Saturation field of competing exchange on a bond-depleted face-centred cubic lattice, J = (1, 0.4, −1, 1)

Spins 1/2 sit on an infinite face-centred cubic lattice with 1/6 of its bonds removed. Its 3D cell has three sites (A, B1, B2), and B1(0,0,−1) is B1 shifted by (0,0,−1) cells. Each cell's 15 bonds form four symmetry classes:
class 1, J₁ = 1: A–B1(0,0,−1), A–B1(−1,0,−1), A–B1(0,−1,−1), A–B1(−1,−1,−1), A–B2, A–B2(1,0,0), A–B2(0,1,0), A–B2(1,1,0) (making sheets)
class 2, J₂ = 0.4: B1–B2, B1–B2(1,0,0), B1–B2(0,1,0), B1–B2(1,1,0) (making sheets)
class 3, J₃ = −1: A–A(1,0,0) (making chains)
class 4, J₄ = 1: A–B1, A–B2(0,0,−1) (making three-site paths)
H = Σ J Sᵢ·Sⱼ − h Σ Sᶻᵢ counts each bond once, with ħ = 1. Bound h*, the least h at which the fully polarized state is a ground state.

Bounds are rounded outwards (lower ones down, upper ones up), and a tiny safety margin can shift even round values. Gaps come from the printed bounds.

Let p₁, p₂, p₃, p₄ average the singlet projector Π = 1/4 − S·S by class, and n average ν = 1/2 − Sᶻ. A cell's energy exceeds the polarized state's by −8p₁ − 1.6 p₂ + p₃ − 2p₄ + 3hn. Since 0 ≤ Πᵢⱼ ≤ νᵢ + νⱼ, and the antiferromagnetic couplings sum to 10 at A and 6.6 at B1, h* ≤ 10.

Give a magnon, or one flipped spin, the amplitudes u = 2, −1, −1 on A, B1, B2 in every cell. A bond's Π is then (Δu)²/2, and by class Σ(Δu)² is 8 × 3² = 72, 0, 0 and 2 × 3² = 18. So h* ≥ (72 + 18)/(2 × 6) = 15/2 = 7.5.

A search for compact bound states of two, three or four magnons found none that beats one magnon.

Spread the coefficients of −8p₁ − 1.6 p₂ + p₃ − 2p₄ + 3hn over a cluster to make an operator W, perhaps with added terms whose weights cancel over equivalent places. If W ≥ 0, then summing its symmetry copies shows that no state lies below the polarized one, so h* ≤ h. Here is one of 12 clusters tried with tuned weights, the best trade-off of bound and simplicity in its size range:
I, a class-2 square with two of its 20 neighbours: B1, B2, B1(−1,0,0), B2(0,1,0), A, A(−1,0,0)
The table has the best h at which a search by Newton's method certified each, to 0.001, with the number of free weights in brackets.
cluster | sites | equal weights | tuned weights | added pair terms | added three-site terms | gap relative to 7.500 | seconds
I | 6 | 8.905 | 7.501 (1) | none free | none free | 0.013% | 0.8

At h = 7.51, number the sites of I from 1 to 6 and share out these weights evenly:
Π, class 1, total −8: −8 over 2–5, 2–6, 4–5, 4–6
Π, class 2, total −1.6: −1.6 over 1–2, 1–4, 2–3, 3–4
Π, class 3, total 1: 1 over 5–6
Π, class 4, total −2: −2 over 1–5, 3–6
ν, A sites, total 7.51: 7.51 over 5, 6
ν, B sites, total 15.02: 3 over 1, 3; 12.02 over 2, 4
With 1 to 6 flipped spins, W's lowest levels are 0.0050, 0.61, 2.1, 4.8, 13, 23. Interval Cholesky factorization proves W ≥ 0.0049 outside the polarized state, where it vanishes, so h* ≤ 7.51. The table's 7.501 comes from a separate certificate at that h, with the weights tuned to seven decimals.

The best upper bound is the table's entry for I with tuned weights, whose certificate isn't printed. So 7.500 ≤ h* ≤ 7.501. The two sides are only 0.001 apart.